Building the Kantorovich potential of four electrons on 12 sites of a square lattice

A finite lattice model has four electrons, at most one per site. The sites are A (1,0), B (2,0), C (4,0), D (0,1), E (2,1), F (3,1), G (4,1), H (5,1), J (0,2), K (1,2), L (0,3), M (1,3):

    A B   C
  D   E F G H
  J K
  L M

The Coulomb pair energy 36/r is rounded to w = 36, 25, 18, 16, 13, 12, 11, 10, 9, 9, 8, 8, 7, 7, 7 at squared distances r² = 1, 2, 4, 5, 8, 9, 10, 13, 16, 17, 18, 20, 25, 26, 29. The mean occupations are ρ = A 0.25, B 0.25, C 0.2, D 0.3, E 0.3, F 0.3, G 0.3, H 0.3, J 0.4, K 0.4, L 0.5, M 0.5. A plan is a mixture of configurations (lists of occupied sites) with these means, and V is the least mean repulsion of any plan. No quantum state with these occupations has less.

The pair energies are
   B  C  D  E  F  G  H  J  K  L  M
A 36 12 25 25 16 11  9 16 18 11 12
B    18 16 36 25 16 11 13 16 10 11
C        9 16 25 36 25  8 10  7  8
D          18 12  9  7 36 25 18 16
E             36 18 12 16 25 13 16
F                36 18 11 16 10 13
G                   36  9 11  8 10
H                       7  9  7  8
J                         36 36 25
K                            25 36
L                               36

Given any potential u on the sites, call a configuration's repulsion minus its sum of u its net energy. If c is the lowest of the 495 net energies, averaging gives V ≥ c + Σ u_i ρ_i. Start from the potential of ρ less the one unit of charge nearest the site (its own first), rounded: u = A 41, B 41, C 32, D 45, E 51, F 44, G 35, H 26, J 56, K 60, L 48, M 51. The lowest is CEJM, with c = 89 − 32 − 51 − 56 − 51 = −101, so V ≥ −101 + 183.1 = 82.1.

If every lowest configuration has at most k electrons in a set S, but ρ(S) > k, raising u on S by δ gains δ(ρ(S) − k), until a fuller configuration ties. Each step scans many sets for an S with a large gain. It lists the configurations that are lowest, then one that ties with them soonest and its present net energy.
1. S = BDEFL has ρ = 1.65 but gets 1 from CEJM. BGKL has 2 there, at 86 − 41 − 35 − 60 − 48 = −98, so δ = 3. Now u = (41, 44, 32, 48, 54, 47, 35, 26, 56, 60, 51, 51), c = −104, V ≥ 84.05.
2. S = CDFGHJK has ρ = 2.2 but gets 2 from BGKL, CDEL, CEJM, DEGL, DEHL. DFHL has 3 there, at 72 − 48 − 47 − 26 − 51 = −100, so δ = 4. Now u = (41, 44, 36, 52, 54, 51, 39, 30, 60, 64, 51, 51), c = −112, V ≥ 84.85.
3. S = ABDM has ρ = 1.3 but gets 1 from BGKL, CDEL, CEJM, DEGL, DEHL, DFHL, DFKL. AFJM has 2 there, at 93 − 41 − 51 − 60 − 51 = −110, so δ = 2. Now u = (43, 46, 36, 54, 54, 51, 39, 30, 60, 64, 51, 53), c = −114, V ≥ 85.45.
4. S = ACHK has ρ = 1.15 but gets at most 1 from 15 configurations. AFKL has 2 there, at 96 − 43 − 51 − 64 − 51 = −113, so δ = 1. Now u = (44, 46, 37, 54, 54, 51, 39, 31, 60, 65, 51, 53), c = −115, V ≥ 85.6.

The lowest configurations can now be mixed into ρ, and such a plan attains the bound:
probability | configuration | repulsion | sum of u
0.2 | CEJM | 16 + 8 + 8 + 16 + 16 + 25 = 89 | 204
0.15 | AGKL | 11 + 18 + 11 + 11 + 8 + 25 = 84 | 199
0.15 | BGKL | 16 + 16 + 10 + 11 + 8 + 25 = 86 | 201
0.1 | AFJM | 16 + 16 + 12 + 11 + 13 + 25 = 93 | 208
0.1 | BHJM | 11 + 13 + 11 + 7 + 8 + 25 = 75 | 190
0.1 | DEHM | 18 + 7 + 16 + 12 + 16 + 8 = 77 | 192
0.1 | DFHL | 12 + 7 + 18 + 18 + 10 + 7 = 72 | 187
0.1 | DFKL | 12 + 25 + 18 + 16 + 10 + 25 = 106 | 221
Hence V = 0.2·89 + 0.15·84 + 0.15·86 + 0.1·93 + 0.1·75 + 0.1·77 + 0.1·72 + 0.1·106 = 85.6, which is 48.79 below the mean field, Σ_{i<j} w_ij ρ_i ρ_j = 134.39. Relative to that 48.79, the gap was 7.2% initially, 3.2% after step 1, 1.5% after step 2 and 0.31% after step 3.

Since c doesn't depend on ρ, the same u is a tangent bound for every other density:
charge moved | tangent bound | exact | an optimal plan
0.1 from G to M | 85.6 + 0.1·14 = 87 | 88.1 | 0.2 CEJM + 0.15 AGKL + 0.1 AFJM + 0.1 BHJM + 0.1 BHKL + 0.1 DEHM + 0.1 DFKL + 0.1 DFLM + 0.05 BGKL
0.2 from K to E | 85.6 − 0.2·11 = 83.4 | 84.55 | 0.2 BGKL + 0.2 CEJM + 0.15 AFJM + 0.1 AFHL + 0.1 DEGL + 0.1 DEHL + 0.1 DEHM + 0.05 BFJM
0.4 from K to H | 85.6 − 0.4·34 = 72 | 77.75 | 0.25 BGJM + 0.2 AFHL + 0.1 CDHM + 0.1 CEHL + 0.1 DEHL + 0.1 DFHL + 0.1 EHJM + 0.05 AGJM
0.4 from L to D | 85.6 + 0.4·3 = 86.8 | 89.15 | 0.2 AFJM + 0.15 BDGK + 0.15 CDEM + 0.1 DEHJ + 0.1 DFHK + 0.1 DGKL + 0.05 AGJM + 0.05 BDHK + 0.05 BDHM + 0.05 CEJM